Electrons at fillings 1/6, 1/3 and 4/9 of the n = 2 Landau level, with Rytova–Keldysh screening

Spin-polarized electrons on the infinite plane are confined to the n = 2 Landau level, with ν particles per flux quantum. Lengths are in magnetic lengths ℓ, and energies in e²/ℓ. The sheet is polarizable, with screening length 0.4. The pair potential is v(r) = ∫₀^∞ exp(−z) dz/√(r² + 0.16z²), with transform v̂(k) = 2π/(k(1 + 0.4k)). The level's form factor is F = 1 − x + (1/8)x², with x = k². We bound ε, the least interaction energy per particle less the uniform mean field, in this projected model.

Bounds are rounded outwards: lower ones and their terms down, and upper ones (the trial states' energies) up. Gaps and percentages come from the printed numbers.

The guiding centres Rⱼ have a structure factor s = ⟨|Σⱼ exp(ik·Rⱼ)|²⟩/N ≥ 0, averaged over angles and without the mean density's peak. Write x = k² and [f] = ∫s f exp(−x/2) dx. A particle has on average aₘ = 2ν − 2(−1)ᵐ + [Lₘ] ≥ 0 partners of relative angular momentum m, with Laguerre's Lₘ(x). The statistics make aₘ = 0 for even m. With U = (1 − x + (1/8)x²)² v̂/(4π), ε = ε₀ + [U]/2, where ε₀ = −½∫U exp(−x/2) dx = −0.29932, rounded down. Since s ≥ 0, any W ≤ U has [W] ≤ [U]. A certificate is a W whose moment the constraints bound from below. Interval arithmetic proves each inequality for all x > 0.

Those are the pair constraints. For three-fermion operators O, ⟨O†O + OO†⟩ ≥ 0 gives matrix conditions on the same unknowns. T2 is for a pair with odd m and a hole with angular momentum j about it, up to some m + j. Its diagonal is aₘ/4 + [ψ] ≥ 1, where ψ = 2(i!/(i + l)!) xˡ Lᵢ⁽ˡ⁾(x)² exp(−x/2), i = min(m, j) and l = |m − j|. T1 is for three particles, up to some total angular momentum, and starts with 3a₁ + a₃ ≥ 16 − 16/(3ν).

ν = 1/6.
W = 0.046L₀ + 0.022L₂ + 0.015L₃ + 0.032L₄ + 0.01L₅ = 0.125 − 0.267x + 0.359x²/2 − 0.243x³/6 + 0.082x⁴/24 − 0.01x⁵/120 ≤ U

x | 0.5 | 1.2 | 2 | 5.2 | 7 | 13.2
U | 0.1556 | 0.0001 | 0.0565 | 0.0771 | 0.0014 | 5.148
W | 0.0315 | −0.00003 | 0.0370 | 0.0770 | −0.0372 | 5.061

So [W] = 0.15 − 0.25ν + 0.015a₃ + 0.01a₅, and ε ≥ −0.29932 + 0.05416 = −0.24516.

ν = 1/3. Use T2 for m = 1 and j = 1, with ψ = 2(1 − x)² exp(−x/2). The optimum with pair constraints alone violates it, with a₁/4 + [ψ] = 0.905.
W = 0.0224L₀ + 0.010425L₁ + 0.0122L₂ + 0.0231L₄ + 0.0051L₅ + 0.0417ψ = 0.073225 − 0.152725x + 0.2018x²/2 − 0.1434x³/6 + 0.0486x⁴/24 − 0.0051x⁵/120 + 0.0417ψ ≤ U

x | 0.5 | 1.3 | 2 | 4 | 5.7 | 10 | 14.2
U | 0.1556 | 0.0024 | 0.0565 | 0.1389 | 0.0437 | 0.8552 | 7.627
W | 0.0355 | 0.0022 | 0.0419 | 0.1236 | 0.0433 | 0.7815 | 7.626

So [W] = 0.12605 − 0.14645ν + 0.0051a₅ + 0.0417(a₁/4 + [ψ] − 1), and ε ≥ −0.29932 + 0.03861 = −0.26071.

ν = 4/9. Use T2 for m = 1 and j = 1, with ψ = 2(1 − x)² exp(−x/2). The optimum with pair constraints alone violates it, with a₁/4 + [ψ] = 0.768.
W = 0.022L₀ + 0.0101L₁ + 0.012L₂ + 0.0228L₄ + 0.0046L₅ + 0.0404ψ = 0.0715 − 0.1483x + 0.1948x²/2 − 0.1372x³/6 + 0.0458x⁴/24 − 0.0046x⁵/120 + 0.0404ψ ≤ U

x | 0.5 | 1.2 | 2 | 4 | 5.8 | 10 | 15
U | 0.1556 | 0.0001 | 0.0565 | 0.1389 | 0.0374 | 0.8552 | 10.10
W | 0.0347 | −0.0001 | 0.0406 | 0.1209 | 0.0367 | 0.7559 | 10.10

So [W] = 0.1246 − 0.143ν + 0.0046a₅ + 0.0404(a₁/4 + [ψ] − 1), and ε ≥ −0.29932 + 0.03052 = −0.26880.

Upper bounds come from Hartree–Fock states. Uniform occupation gives νε₀, and each density wave adds its direct energy less its exchange.

State | ν = 1/6 | ν = 1/3 | ν = 4/9
uniform occupation | −0.0498 | −0.0997 | −0.1330
stripes | −0.1925 (period 6.4) | −0.2285 (period 6.2) | −0.2436 (period 6.2)
triangular Wigner crystal | −0.2193 | −0.2188 | −0.2294
triangular crystal of 2-particle bubbles | −0.1936 | −0.2378 | −0.2407
triangular crystal of 3-particle bubbles | −0.1375 | −0.2321 | −0.2464
triangular crystal of 4-particle bubbles | – | −0.2107 | −0.2409

Optimized lower bounds follow, first from the pair constraints up to a given m, and last with one group of them left out.

Constraints | ν = 1/6 | ν = 1/3 | ν = 4/9 | Time
s ≥ 0 alone | −0.2994 | −0.2994 | −0.2994 | –
m ≤ 1 | −0.2994 | −0.2994 | −0.2994 | 0.1 s
m ≤ 3 | −0.2994 | −0.2994 | −0.2994 | 0.1 s
m ≤ 5 | −0.2444 | −0.2635 | −0.2725 | 0.04 s
m ≤ 7 | −0.2366 | −0.2614 | −0.2725 | 0.08 s
m ≤ 11 | −0.2355 | −0.2610 | −0.2723 | 0.08 s
m ≤ 15 | −0.2354 | −0.2609 | −0.2722 | 0.2 s
m ≤ 19 | −0.2352 | −0.2609 | −0.2722 | 0.1 s
pairs and T1 to 15 | −0.2352 | −0.2609 | −0.2653 | 0.2 s
pairs and T2 to 4 | −0.2352 | −0.2588 | −0.2677 | 0.1 s
pairs and T2 to 10 | −0.2351 | −0.2566 | −0.2646 | 0.4 s
pairs and T1 to 15 and T2 to 16 | −0.2346 | −0.2548 | −0.2622 | 1.4 s
m ≤ 19 without the statistics' zeros | −0.2353 | −0.2614 | −0.2724 | –
m ≤ 19 without aₘ ≥ 0 | −0.2598 | −0.2677 | −0.2730 | –

With gaps relative to the best trial state's gain over uniform occupation:
At ν = 1/6, −0.2346 ≤ ε ≤ −0.2193 (9.0%); T1 and T2 close 3.8% of the gap that pairs leave.
At ν = 1/3, −0.2548 ≤ ε ≤ −0.2378 (12%); T1 and T2 close 26% of the gap that pairs leave.
At ν = 4/9, −0.2622 ≤ ε ≤ −0.2464 (14%); T1 and T2 close 39% of the gap that pairs leave.

The first amplitudes at the relaxations' optima are uncertified, and 0 means under 0.0005.

m | 1 | 3 | 5 | 7
pseudopotential Vₘ | 0.347 | 0.301 | 0.250 | 0.202
ν = 1/6: aₘ with pair constraints | 0 | 0 | 0 | 0
with T1 and T2 | 0 | 0 | 0 | 0
in the best trial state | 0.003 | 0.05 | 0.29 | 0.81
ν = 1/3: aₘ with pair constraints | 1.27 | 0 | 0 | 1.51
with T1 and T2 | 1.20 | 0.19 | 0.22 | 2.39
in the best trial state | 1.04 | 0.38 | 1.08 | 1.63
ν = 4/9: aₘ with pair constraints | 1.95 | 0.30 | 0 | 5.10
with T1 and T2 | 1.65 | 0.86 | 0.80 | 2.64
in the best trial state | 1.59 | 1.14 | 1.34 | 1.82